Exactly solvable pieces for the spin-1/2 Heisenberg model on the stacked anisotropic triangular lattice, J = (−1/3, 3/4, 1)

Spins 1/2 sit on the infinite stacked anisotropic triangular lattice (identical layers directly above each other). Its 3D cell has one site (A), and A(0,1,0) is A shifted by (0,1,0) cells. Each cell's four bonds form three symmetry classes:
class 1, J₁ = −1/3: A–A(0,1,0), A–A(1,−1,0) (in a layer, making sheets)
class 2, J₂ = 3/4: A–A(1,0,0) (in a layer, making chains)
class 3, J₃ = 1: A–A(0,0,1) (between layers, making chains)
H = Σ J Sᵢ·Sⱼ counts each bond once, with ħ = 1. Bound the ground-state energy per site, e.

Decimal bounds are rounded outwards (lower ones down, upper ones up). Gaps and percentages come from the printed numbers.

Let cₖ be the mean of ⟨S·S⟩ over class k. The classes have 2, 1 and 1 bonds per site, so e = −(2/3)c₁ + (3/4)c₂ + c₃. An operator inequality on a small piece, averaged over its symmetry copies, constrains c₁, c₂ and c₃ in any state. Minimizing e under such constraints gives a lower bound. A piece's sites are numbered as listed, and a sum of spins shares its letter with its quantum number.

Single bonds allow −3/4 ≤ c₁, c₂, c₃ ≤ 1/4, so e ≥ −71/48, with the optimum c = (1/4, −3/4, −3/4).

Stars.
(a) On the three-arm star {A, A(1,0,0), A(0,0,1), A(0,0,−1)}, K = S₂+S₃+S₄ and T = S₁+K give S₁·K = (1/2)T(T+1) − (1/2)K(K+1) − 3/8, with minimum −5/4 at (K, T) = (3/2, 1) (next −3/4 at (1/2, 0), then 1/4 at (1/2, 1)). Its bonds 1–2 (class 2) and 1–3, 1–4 (class 3) give c₂ + 2c₃ ≥ −5/4, which the last optimum's −9/4 violates.
(b) On the four-arm star {A, A(1,0,0), A(−1,0,0), A(0,0,1), A(0,0,−1)}, K = S₂+S₃+S₄+S₅ and T = S₁+K give S₁·K = (1/2)T(T+1) − (1/2)K(K+1) − 3/8, with minimum −3/2 at (K, T) = (2, 3/2) (next −1 at (1, 1/2), then 0 at (0, 1/2)). Its bonds 1–2, 1–3 (class 2) and 1–4, 1–5 (class 3) give 2c₂ + 2c₃ ≥ −3/2, which the last optimum's −3 violates.
By c₁ ≤ 1/4, (a) and (b), e = (2/3)(−c₁) + (1/4)(c₂ + 2c₃) + (1/4)(2c₂ + 2c₃) ≥ −1/6 − 5/16 − 3/8 = −41/48, now at c = (1/4, −1/4, −1/2).

Simplices gain nothing, as c = (1/4, −1/4, −1/2) still satisfies the one inequality kept for these pieces: 2c₁ + c₂ ≥ −3/4, from equal weights on the triangle {A, A(1,0,0), A(0,1,0)}.

Complete multipartite pieces.
(c) On the square {A, A(1,0,1), A(1,0,0), A(0,0,1)} (opposite corners first), K = S₁+S₂, L = S₃+S₄ and T = K+L give K·L = (1/2)T(T+1) − (1/2)L(L+1) − (1/2)K(K+1), with minimum −2 at (K, L, T) = (1, 1, 0) (next −1 at (1, 1, 1)). Its bonds 1–3, 2–4 (class 2) and 1–4, 2–3 (class 3) give 2c₂ + 2c₃ ≥ −2, which the last optimum's −3/2 satisfies.
They gain nothing, as c = (1/4, −1/4, −1/2) still satisfies all 4 inequalities kept for these pieces. The others aren't listed here.

Pieces with weighted inner bonds.
(d) On the triangle {A, A(0,1,0), A(−1,1,0)}, K = S₂+S₃ and T = S₁+K give −2S₁·K + S₂·S₃ = −T(T+1) + (3/2)K(K+1), with minimum −3/4 at (K, T) = (0, 1/2) and (1, 3/2) (next 9/4 at (1, 1/2)). Its bonds 1–2, 1–3 (class 1) and 2–3 (class 2), counted with their weights, give −4c₁ + c₂ ≥ −3/4, which the last optimum's −5/4 violates.
By (a), (b) and (d), e = (5/12)(c₂ + 2c₃) + (1/12)(2c₂ + 2c₃) + (1/6)(−4c₁ + c₂) ≥ −25/48 − 1/8 − 1/8 = −37/48, now at c = (1/8, −1/4, −1/2).

Trial states give upper bounds.
Point the spins in a plane, and turn them by 150°, 75° and 180° per cell along the three axes. Then c₁ = (1/4)cos 75°, c₂ = (1/4)cos 150° and c₃ = (1/4)cos 180°, so e ≤ −0.4555.
Put A up, reversing with each step along the first or third axis. Then 1 of 2, 1 of 1 and 1 of 1 bonds are antiparallel, so c = (0, −1/4, −1/4) and e ≤ −7/16 = −0.4375.
On each antiparallel bond of class 2 or 3, with i up and j down, now apply exp(−2iθ SˣᵢSʸⱼ), and write s = sin θ, u = cos θ. These gates commute, and a partner of spin S shortens a site's mean spin by u^(2S). Summing 2S over a site's partners gives m = 4. With g = uᵐ⁻¹, a gated bond's ⟨S·S⟩ is multiplied by gᵢgⱼ + s(gᵢ + gⱼ), and any other's by u^(2S) for each partner that its ends don't share:
  c₁ = 0
  c₂ = −(1/4)u⁶ − (1/2)su³
  c₃ = −(1/4)u⁶ − (1/2)su³
At s = 0.27, c ≈ (0, −0.31972, −0.31972) and e ≤ −0.5595.

Each row keeps the pieces above it, except in the last column. Gaps run from the exact fractions above to the −0.5595 of the gated state, relative to its magnitude.
pieces added | inequalities kept for these pieces (the strongest for each left side) | e ≥ | gap | e ≥ from these and single bonds
single bonds | 6 | −1.4792 | 164% | −1.4792
stars | 18 | −0.8542 | 53% | −0.8542
simplices | 1 | −0.8542 | 53% | −1.4792
complete multipartite pieces | 4 | −0.8542 | 53% | −1.1042
pieces with weighted inner bonds | 47 | −0.7709 | 38% | −0.9413
The last column also rests on:
  3c₁ + 2c₂ + 4c₃ ≥ −11/4, from weights 2 (1–2, 1–3, 1–4, 1–5) and 1 (4–5) on the 5-site piece {A, A(0,0,1), A(0,0,−1), A(1,0,0), A(0,1,0)}
  for complete multipartite pieces, e = (2/3)(−c₁) + (1/4)c₃ + (3/8)(2c₂ + 2c₃) ≥ −1/6 − 3/16 − 3/4 = −53/48
  for pieces with weighted inner bonds, e = (5/33)c₃ + (43/132)(−4c₁ + c₂) + (7/33)(3c₁ + 2c₂ + 4c₃) ≥ −5/44 − 43/176 − 7/12 = −497/528
Of the inequalities kept in all rows together, 64 aren't printed above, as no bound in the table needs them.

So −0.7709 ≤ e ≤ −0.5595. The gated state leaves slack 0.2908 in (a), 0.2211 in (b) and 0.4303 in (d). Multiplied by 5/12, 1/12 and 1/6, that is 57%, 9% and 34% of the gap of 0.2114. With e ≤ −0.5595, single bonds and the lettered inequalities force c₁ ≥ −0.192; c₃ ≤ 0.003.

Varying J₂ alone also uses:
  2c₃ ≥ −1, from equal weights on the two-arm star {A, A(0,0,1), A(0,0,−1)}
  2c₂ + c₃ ≥ −5/4, from equal weights on the three-arm star {A, A(1,0,0), A(−1,0,0), A(0,0,1)}
The bound is then a broken line:
J₂ | optimal c | e ≥
0 to 1/6 | (1/4, 1/4, −1/2) | −2/3 + (1/4)J₂
1/6 to 7/6 | (1/8, −1/4, −1/2) | −7/12 − (1/4)J₂
7/6 to 2 | (1/16, −1/2, −1/4) | −7/24 − (1/2)J₂